Moment hierarchy for the transverse-field Ising ferromagnet on a partly diamond-decorated maple-leaf lattice, J = (−0.5, −0.8, −1, −0.5), h = 2

Spins 1/2 with Pauli matrices X, Y, Z sit on the infinite maple-leaf lattice with each bond of one kind replaced by a bonded pair of sites, each joined to both its ends. Its 2D cell has twelve sites (A1 to A6, B1 to B6), and A5(1,1) is A5 shifted by (1,1) cells. Each cell's 27 bonds form four symmetry classes:
class 1, J₁ = −0.5: A1–A5(1,1), A1–A6(0,1), A2–A3, A2–A4, A3–A4, A5–A6(−1,0) (original bonds, making triangles)
class 2, J₂ = −0.8: A1–B2, A1–B3, A2–B1, A2–B6, A3–B2, A3–B3, A4–B4, A4–B5, A5–B4, A5–B5, A6–B1, A6–B6 (making squares)
class 3, J₃ = −1: B1–B6, B2–B3, B4–B5 (making dimers)
class 4, J₄ = −0.5: A1–A2, A1–A4(1,1), A2–A5(1,0), A3–A5, A3–A6(0,1), A4–A6 (original bonds, making hexagons)
H = Σ J ZᵢZⱼ − h Σ Xᵢ counts each bond once, with h = 2. Bound the ground-state energy per site, e.

Bounds and proved ranges are rounded outwards (lower ends down, upper ends up). Gaps and percentages come from the printed numbers.

Let z₁, z₂, z₃, z₄ be the means of ⟨ZZ⟩ over each class and x(A), x(B) those of ⟨X⟩ over each letter's sites. Then e = −0.25 z₁ − 0.8 z₂ − 0.25 z₃ − 0.25 z₄ − x(A) − x(B). A site's X term anticommutes with its half of its bonds, of norm 1.8 at an A site and 1.3 at a B site. Their squares add, so e ≥ −(1/2)√(2² + 1.8²) − (1/2)√(2² + 1.3²) ≥ −2.5381.

Any state bounds e from above. These repeat a unit along the given cell vectors, perhaps with commuting or disjoint gates on top, so that interval arithmetic can evaluate them on the infinite lattice.
optimized unit | repeated by | e ≤
twelve unentangled spins | (1,0) (0,1) | −2.2047
twelve spins with 27 commuting gates exp(−iθSᶻSᶻ), one a bond, in local axes | (1,0) (0,1) | −2.2301
two 12-site clusters | (1,2) (1,0) | −2.2322
two 12-site clusters joined by two 4-site gates | (1,2) (1,0) | −2.2340

The matrix ⟨P†Q⟩ over any list of operators is positive semidefinite in every state. A ground state averaged over symmetries keeps its energy, so entries can be equated under translations and 12 point operations, and many vanish or coincide by spin symmetries and time reversal. Optimizing over the remaining entries, or moments, is a semidefinite program, whose dual certificate is verified in interval arithmetic. Lists are centred on A1 and B1, with 1 included, and reach is the sum of an operator's sites' distances from the centre, in bonds. For example, with A1, A6(0,1), B2, A2 as sites 0 to 3, the matrix's real part includes
P \ Q | Z₀ | Z₁ | Z₂ | Z₃ | iY₀
Z₀ | 1 | z₁ | z₂ | z₄ | x(A)
Z₁ | z₁ | 1 | ⟨Z₁Z₂⟩ | ⟨Z₁Z₃⟩ | 0
Z₂ | z₂ | ⟨Z₁Z₂⟩ | 1 | ⟨Z₁Z₂⟩ | 0
Z₃ | z₄ | ⟨Z₁Z₃⟩ | ⟨Z₁Z₂⟩ | 1 | 0
iY₀ | x(A) | 0 | 0 | 0 | 1

rung | operators added (how many at each centre) | moments | e ≥ | relative gap to −2.2340 | seconds
1 | X, Y, Z to reach 1 (21+12); H's own bond strings to reach 1 (6+3) | 60 | −2.3139 | 3.6% | <0.1
2 | X, Y, Z to reach 2 (63+30); H's own bond strings to reach 4 (36+15) | 436 | −2.2763 | 1.9% | 0.1
3 | other Pauli strings on bonds to reach 2 (64+40) | 1123 | −2.2534 | 0.87% | 0.6
4 | X, Y, Z to reach 3 (129+84); H's own bond strings to reach 5 (66+39); other Pauli strings on bonds to reach 3 (224+104) | 4487 | −2.2446 | 0.47% | 23

Starting from rung 3's −2.2534, each group of operators is either dropped or extended by one shell, and the extensions' gains were used to choose rung 4:
operators | e ≥ if dropped | next reach (how many) | moments | e ≥ if extended
X, Y, Z | −2.2790 | 3 (129+84) | 1828 | −2.2490
H's own bond strings | −2.2537 | 5 (66+39) | 1598 | −2.2531
other Pauli strings on bonds | −2.2763 | 3 (224+104) | 3113 | −2.2471
Dropping X, Y, Z costs most, 0.0256 or 132% of that rung's gap. Of the extensions that were run, that of other Pauli strings on bonds gains most, 0.0063 or 32% of that rung's gap.

Rung 4 raises the −2.5381 found by hand to −2.2446, with a separate certificate that isn't printed. So −2.2446 ≤ e ≤ −2.2340, which is 0.0293 to 0.0399 below the unentangled state's −2.2047. Quantum Monte Carlo on 768 sites at temperature 1/10 gives an uncertified −2.2364 ± 0.0005. Minimizing and maximizing a mean under rung 3 and e ≤ −2.2340 bounds it too.
symmetry-averaged mean | rung 4, uncertified | best trial state | proved range
z₁ | 0.536 | 0.563 | 0.297 to 0.725
z₂ | 0.513 | 0.523 | 0.350 to 0.657
z₃ | 0.491 | 0.498 | not run
z₄ | 0.531 | 0.553 | not run
x(A) | 0.679 | 0.655 | not run
x(B) | 0.766 | 0.757 | 0.630 to 0.880
ZZ on A1–B4(1,1) (2 steps) | 0.438 | not run | 0.216 to 0.627
ZZ on A1–A3 (2 steps) | 0.538 | not run | 0.290 to 0.734
ZZ on A1–B4 (3 steps) | 0.420 | not run | 0.146 to 0.636
ZZ on A1–B1(1,1) (3 steps) | 0.417 | not run | not run
ZZ on A1–B2(1,0) (4 steps) | 0.415 | not run | not run

At other values of h, rung 3 and a state with commuting gates, its repeating unit and angles chosen afresh for each row, give these bounds, beside some of the rung's uncertified means:
h | e ≥ | e ≤ | relative gap | x(A) | x(B) | ZZ on A1–B4(1,1)
0.5 | −1.5916 | −1.5914 | 0.013% | 0.14 | 0.19 | 0.97
1 | −1.7186 | −1.7167 | 0.11% | 0.30 | 0.39 | 0.88
1.5 | −1.9377 | −1.9283 | 0.49% | 0.48 | 0.59 | 0.70
2.5 | −2.6587 | −2.6311 | 1.0% | 0.87 | 0.90 | 0.18
3 | −3.1188 | −3.0945 | 0.79% | 0.94 | 0.95 | 0.07
4 | −4.0823 | −4.0688 | 0.33% | 0.98 | 0.98 | 0.03